Freezing one spin at a time: a lower bound for a cuboctahedron in the Hubbard model

The 12 sites have one orbital each, and the 24 bonds are 1–2–3, 4–5, 6–7, 8–9–10, 11–12, 1–3, 1–4, 1–5, 2–6, 2–8, 3–9, 3–10, 4–6, 4–7, 5–10, 5–12, 6–8, 7–11, 7–12, 8–11, 9–11 and 10–12. The Hamiltonian is H = −t Σ hᵢⱼ + U Σ nᵢ↑nᵢ↓, where hᵢⱼ = Σσ (c†ᵢσ cⱼσ + h.c.) hops along a bond. Here t = 1 and U = 1, so energies are in units of t.

We bound E₀, the lowest energy of this finite lattice model with 10 electrons, from below using only 12×12 matrices.

Bounds are rounded outwards (lower ones down, upper ones up), unless marked “about”. Percentages come from the printed numbers.

The one-electron levels are −4, −2 (three times), 0 (three times) and 2 (five times), so 10 free electrons leave an open shell, with two in the three orbitals at 0. Minimizing the one-body part and the interaction separately gives about −20.00. From above, the best determinant found, which breaks spin symmetry with |n↑ − n↓| up to 0.28, gives −18.021 and a Lanczos vector of spin 0 over 627,264 determinants gives E₀ ≤ −18.133, a correlation energy of 0.112.

Every multiplet has a state with five electrons of each spin. Write H = H↑ + H↓, where H↑ has the up spins' one-body terms and half of the interaction. The down electrons don't move in H↑ (a Falicov–Kimball model), so its minimum is found by freezing them on five sites, raising those by 0.5, and filling the lowest five levels. H↓ has the same minimum. There are 792 patterns, in 24 symmetry classes, and all were bounded in interval arithmetic in <0.01 s. These are the lowest eight and the highest two. A bond is cut if just one of its ends holds a frozen electron.

frozen on | equivalent patterns | bonds cut | moving electrons there | energy ≥
{2, 3, 5, 7, 9} | 24 | 16 | 1.44 | −9.2233
{2, 3, 4, 5, 7} | 48 | 14 | 1.45 | −9.2212
{1, 2, 4, 6, 9} | 24 | 12 | 1.48 | −9.2146
{1, 3, 5, 7, 8} | 24 | 16 | 1.48 | −9.2144
{2, 3, 4, 7, 9} | 48 | 14 | 1.49 | −9.2110
{1, 2, 5, 7, 9} | 24 | 16 | 1.62 | −9.1168
{1, 5, 6, 7, 9} | 12 | 16 | 1.62 | −9.1157
{1, 2, 5, 6, 9} | 48 | 14 | 1.63 | −9.1124
{1, 3, 4, 7, 9} | 24 | 12 | 1.72 | −9.0895
{3, 4, 6, 7, 9} | 24 | 12 | 1.73 | −9.0879

With {2, 3, 5, 7, 9} frozen, the filled levels are −3.804, −1.893, −1.854, −1.673 and 0, and the next is 0.246. No pattern cuts more than its 16 bonds. Before rounding, the filled levels add up to the table's first energy, so E₀ ≥ 2×(−9.2233) = −18.4466. That closes 83% of the distance from −20.00 to the upper bound and leaves 280% of the correlation energy. A term Σ wᵢ(nᵢ↑ − nᵢ↓) can be moved from one half to the other, but all sites are equivalent and the bound is concave in w, so that gains nothing. For other U and electron numbers N the same steps give:

U | N | a lowest pattern at w = 0 | bonds cut | E₀ ≥ | E₀ ≤ (determinant)
−4 | 10 | {1, 3, 5, 7, 8} | 16 | −32.180 | −29.608
0.5 | 10 | {2, 3, 5, 7, 9} | 16 | −19.196 | −19.005
2 | 10 | {2, 3, 5, 7, 9} | 16 | −17.101 | −16.095
4 | 10 | {2, 3, 4, 5, 7} | 14 | −14.988 | −12.487
8 | 10 | {2, 3, 4, 5, 7} | 14 | −12.414 | −8.602
16 | 10 | {2, 3, 4, 5, 7} | 14 | −10.170 | −6.359
1 | 4 | {1, 2} | 6 | −11.855 | −11.751
1 | 6 | {1, 3, 7} | 10 | −15.629 | −15.337
1 | 8 | {2, 5, 7, 9} | 16 | −18.787 | −18.666
1 | 12 | {1, 3, 5, 7, 8, 9} | 16 | −17.622 | −17.105
1 | 14 | {1, 4, 5, 6, 8, 9, 10} | 12 | −16.074 | −15.916
1 | 16 | {1, 2, 3, 4, 5, 6, 7, 8} | 8 | −11.418 | −10.777